A lower bound from overlapping impurity models for a wheel with 7 spokes in the attractive Hubbard model

The eight sites have one orbital each, and the 14 bonds are 1–2–…–8, 1–7, 1–8, 2–8, 3–8, 4–8, 5–8 and 6–8. The Hamiltonian is H = −t Σ hᵢⱼ + U Σ nᵢ↑nᵢ↓, where hᵢⱼ = Σσ (c†ᵢσ cⱼσ + h.c.) hops along a bond. Here t = 1 and U = −3, so energies are in units of t.

We bound E₀, the lowest energy of this finite lattice model with seven electrons, by writing H as small impurity models plus free electrons.

Bounds are rounded outwards (lower ones down, upper ones up). Gaps and their percentages come from the printed numbers.

The one-electron levels are −3.828, −1.247 (twice), 0.445 (twice), 1.802 (twice) and 1.828, so seven free electrons leave an open shell, with one in the two orbitals at 0.445. The best determinant found gives −16.926 and a Lanczos vector of spin 1/2 over 3920 determinants gives E₀ ≤ −17.650. The difference, 0.724, serves as the correlation energy.

Let P be the spin-summed density matrix of free electrons at a temperature τ. For τ = 0.7, the best of seven tried for single sites, the chemical potential is −0.09 and the occupations, each rounded from its full value, are 1.99, 1.68 (×2), 0.64 (×2), 0.13 (×2) and 0.12. In P, site i is tied to just one other orbital, its bath fᵢ ∝ Σ Pᵢⱼcⱼ over j ≠ i. Since −3n↑n↓ = −1.5(n − 1)² − 1.5(n − 1), we take from H, for each site, the two-orbital piece −1.5(nᵢ − 1)² − vΣσ(c†ᵢσfᵢσ + h.c.) + a(nᵢ − 1) + b(Σσ f†ᵢσfᵢσ − 1), with fᵢ normalized. What remains has no interaction, and the lowest energies of all the parts add up to a lower bound, although the fᵢ overlap. A piece's lowest energy is taken over all electron numbers. Below, fᵢ is row i of 100P, rounded and without its smallest entries, for the first of the equivalent sites; v, a and b are tuned; and the slack is the piece's mean in the symmetry-averaged trial state less its bound.

sites | fᵢ ∝ | v | a | b | energy ≥ | slack
1, 2, 3, 4, 5, 6, 7 | 42c₂ + 42c₇ + 33c₈ − 13c₄ − 13c₅ − 5c₃ − 5c₆ | 0.49 | −0.21 | −0.23 | −1.9848 | 0.211
8 | 33c₁ + 33c₂ + 33c₃ + 33c₄ + 33c₅ + 33c₆ + 33c₇ | 1.85 | 0.03 | −1.34 | −4.8689 | 0.120

The 8 pieces add up to at least −18.7625. H's one-body matrix less theirs has eigenvalues e = 0.319, 0.322, 0.324 (twice), 0.327 (twice) and 1.224 (twice), and the remainder is Σ e(n − 1) over those orbitals, plus (U/2)(7 − 8) = 1.5. With 7 electrons Σ e(n − 1) is at least −2.138, so E₀ ≥ 1.5 − 2.138 − 18.7625 = −19.4005. The 8 pieces' slacks add up to 1.597, which is 91% of the 1.7505 between this and the upper bound.

With P unrounded, τ sets how far the baths reach. A piece can also be a bond with its baths (orthogonalized to it and each other), any one-body terms and tuned shares of U. Each bound is found and verified in about 0.1 s for sites and 0.3 s for bonds, and gaps are shares of the correlation energy.

τ | neighbours' share of Σ Pᵢⱼ², i ≠ j | E₀ ≥ from 8 sites | gap | E₀ ≥ from 14 bonds | gap
0.1 | 87% | −19.402 | 242% | −18.978 | 183%
0.2 | 87% | −19.402 | 242% | −18.978 | 183%
0.3 | 88% | −19.399 | 242% | −18.975 | 183%
0.5 | 90% | −19.386 | 240% | −18.940 | 178%
0.7 | 94% | −19.385 | 240% | −18.906 | 173%
1 | 97% | −19.401 | 242% | −18.894 | 172%
2 | 99.8% | −19.527 | 259% | −18.948 | 179%

At τ = 1, the 28 connected triples with their baths (up to six orbitals, 24 s) give E₀ ≥ −18.531, a gap of 122%. Without baths, the bounds and gaps are −22.700 (698%) for sites, −21.794 (572%) for bonds, −20.499 (394%) for triples and −19.758 (291%) for connected sets of four. At best, −18.531 ≤ E₀ ≤ −17.650. At other U, the best of those temperatures give:

U | best determinant | E₀ ≤ | τ | E₀ ≥ from sites | gap | τ | E₀ ≥ from bonds | gap
−0.5 | −12.9580 | −12.9820 | 0.2 | −13.2976 | 1315% | 0.1 | −13.2309 | 1037%
−1 | −13.723 | −13.817 | 0.2 | −14.401 | 621% | 0.2 | −14.276 | 488%
−2 | −15.283 | −15.639 | 0.2 | −16.764 | 316% | 0.2 | −16.524 | 249%
−4 | −18.757 | −19.831 | 0.7 | −22.040 | 206% | 1 | −21.372 | 143%
−8 | −28.570 | −29.814 | 1 | −33.570 | 302% | 2 | −32.706 | 232%